The ground-state spin of Fe₄Gd₂ as a face-sharing double cubane

Sites 1, 2, 3, 5 are Fe³⁺ (s = 5/2); sites 4, 6 are Gd³⁺ (s = 7/2). H = Σ J Sᵢ·Sⱼ over 11 bonds (model values, cm⁻¹):
J = 50 on 1–2, 1–3, 1–5, 2–3, 2–5
J = −1 on 1–4, 1–6, 2–4, 2–6, 3–4, 5–6
Without diagonalizing, which total spin from 0 to 17 has the least energy E(S)? M is the total Sᶻ.

Bounds are rounded outwards (lower ones down, upper ones up). Differences and the percentage come from the printed bounds.

Lieb–Mattis fails on the loop 1–2–3–1, with its 3 antiferromagnetic bonds. A best collinear state turns 3, 5 down and frustrates 1–2, 3–4, 5–6, for an energy −1615 + 2×330 = −955 and |M| = 7.

S(A) sums the spins on the sites A, and a ⊗ b → c gives the sizes of two spins and of their sum. In a coupled state Sᵢ acts as gᵢS(A) (projection theorem), with g = 1 at first. Joining A to B adds the energy K times the product S(A)·S(B), where K = Σ J gᵢgⱼ over the bonds between them:
  Align S(1,2) to 5: g = 1/2, inner bonds 50×6.25 = 312.5.
  Align S(3,5) to 5: g = 1/2.
  S₄ with S₆, 7/2 ⊗ 7/2 → 0: product (0 − 15.75 − 15.75)/2 = −15.75, K = 0, energy 0.
  S(1,2) with S(3,5), 5 ⊗ 5 → 0: product (0 − 30 − 30)/2 = −30, K = 4×50×(1/2)×(1/2) = 50, energy −1500.
So min E ≤ 312.5 − 1500 = −1187.5, with S = 0. A matrix-product state certifies E(7) ≤ −1190.1. Any sector with a lower bound above that is out.

Split H − (4175/18)M into solvable pieces, whose minima add up to a lower bound. M′ is a piece's own M:
  −S₁·S₄ is least at 5/2 ⊗ 7/2 → 6: −35/4; likewise S₁·S₆, S₂·S₄ and S₂·S₆
  −S₃·S₄ is least at 5/2 ⊗ 7/2 → 6: −35/4; likewise S₅·S₆
  (125/9) S₁·S(3,5) − (125/2)M′ is least at 5/2 ⊗ 5 → 7/2: (125/9)×(−23/2) − (125/2)×(7/2) = −13625/36; likewise S₂·S(3,5)
  (25/2) S(1,2,3)² − (125/2)M′ is least at spin 3/2: (25/2)×(15/4) − (125/2)×(3/2) = −375/8; likewise S(1,2,5)²
  (100/9) S(1,2)·S(3,5) − (400/9)M′ is least at 5 ⊗ 5 → 3: (100/9)×(−24) − (400/9)×3 = −400
Bonds in several pieces get their full J: 2×25 = 50 on 1–2; 25 + 125/9 + 100/9 = 50 on 1–3 (and bonds equivalent by symmetry). The pieces' fields total 3×125/2 + 400/9 = 4175/18 on 1, 2, 3, 5; 0 on 4, 6. The field missing on single spins costs at most 2×(4175/18)×(7/2) = 29225/18. Subtract the squares' s(s+1) terms, 2625/4. The sum is −4×35/4 − 2×35/4 − 2×13625/36 − 2×375/8 − 400 − 29225/18 − 2625/4 = −64495/18, so at M = S, E(S) ≥ −64495/18 + (4175/18)S. That reaches −1190.1 at S ≈ 10.32, and excludes S ≥ 11.

A moment bound minimizes ⟨H⟩ requiring only ⟨O†O⟩ ≥ 0 for spin polynomials O of a given degree (at degree 3, scalars and vectors on connected sites), and that S² acts as S(S+1) in the moments used. Optimality adds two facts about a sector's lowest state: ⟨[H, Sᵢ·Sⱼ×Sₖ]⟩ = 0, and ⟨[O, [H, O]]⟩ ≥ 0 for O = Σ c Sᵢ·Sⱼ. Certified bounds on E(S) (costs are for S = 7), with a dash where one wasn't run:
S | multiplets | degree 1 (7 moments, <0.1 s) ≥ | degree 2 (51, <0.1 s) ≥ | + optimality (51, <0.1 s) ≥ | + degree 3 (215, 0.5 s) ≥ | trial ≤
0 | 136 | −1312.8 | −1187.7 | – | – | −1187.5
1 | 392 | −1316.9 | −1187.8 | – | – | –
2 | 606 | −1319.9 | −1188.1 | – | – | –
3 | 758 | −1322.9 | −1188.4 | – | – | –
4 | 838 | −1325.9 | −1188.9 | – | – | –
5 | 846 | −1328.8 | −1189.5 | – | – | –
6 | 791 | −1331.8 | −1190.2 | −1190.2 | −1189.6 | −1189.5
7 | 691 | −1334.7 | −1191.0 | −1191.0 | −1190.2 | −1190.1
8 | 565 | −1318.6 | −1143.9 | −1143.9 | −1143.7 | −1143.6
9 | 433 | −1264.3 | −1048.6 | – | – | –
10 | 310 | −1166.1 | – | – | – | –
The spins not listed are already excluded.

Degree 1 removes S = 10; degree 2 removes S = 0 to 5, 8 and 9; optimality removes none; degree 3 removes S = 6. E(7) is enclosed to 0.1 cm⁻¹ (0.0084% of 1190.1). So the ground state has S = 7, as the collinear state suggests. The lowest level of another spin lies between −1189.6 + 1190.1 = 0.5 and −1189.5 + 1190.2 = 0.7 cm⁻¹ higher.

Uncertified mean ⟨Sᶻᵢ⟩ at M = S = 7 in the last relaxation (trial state in brackets): 0.65 (0.64) on {1,2}, −0.65 (−0.64) on {3,5}, 3.50 (3.50) on {4,6}.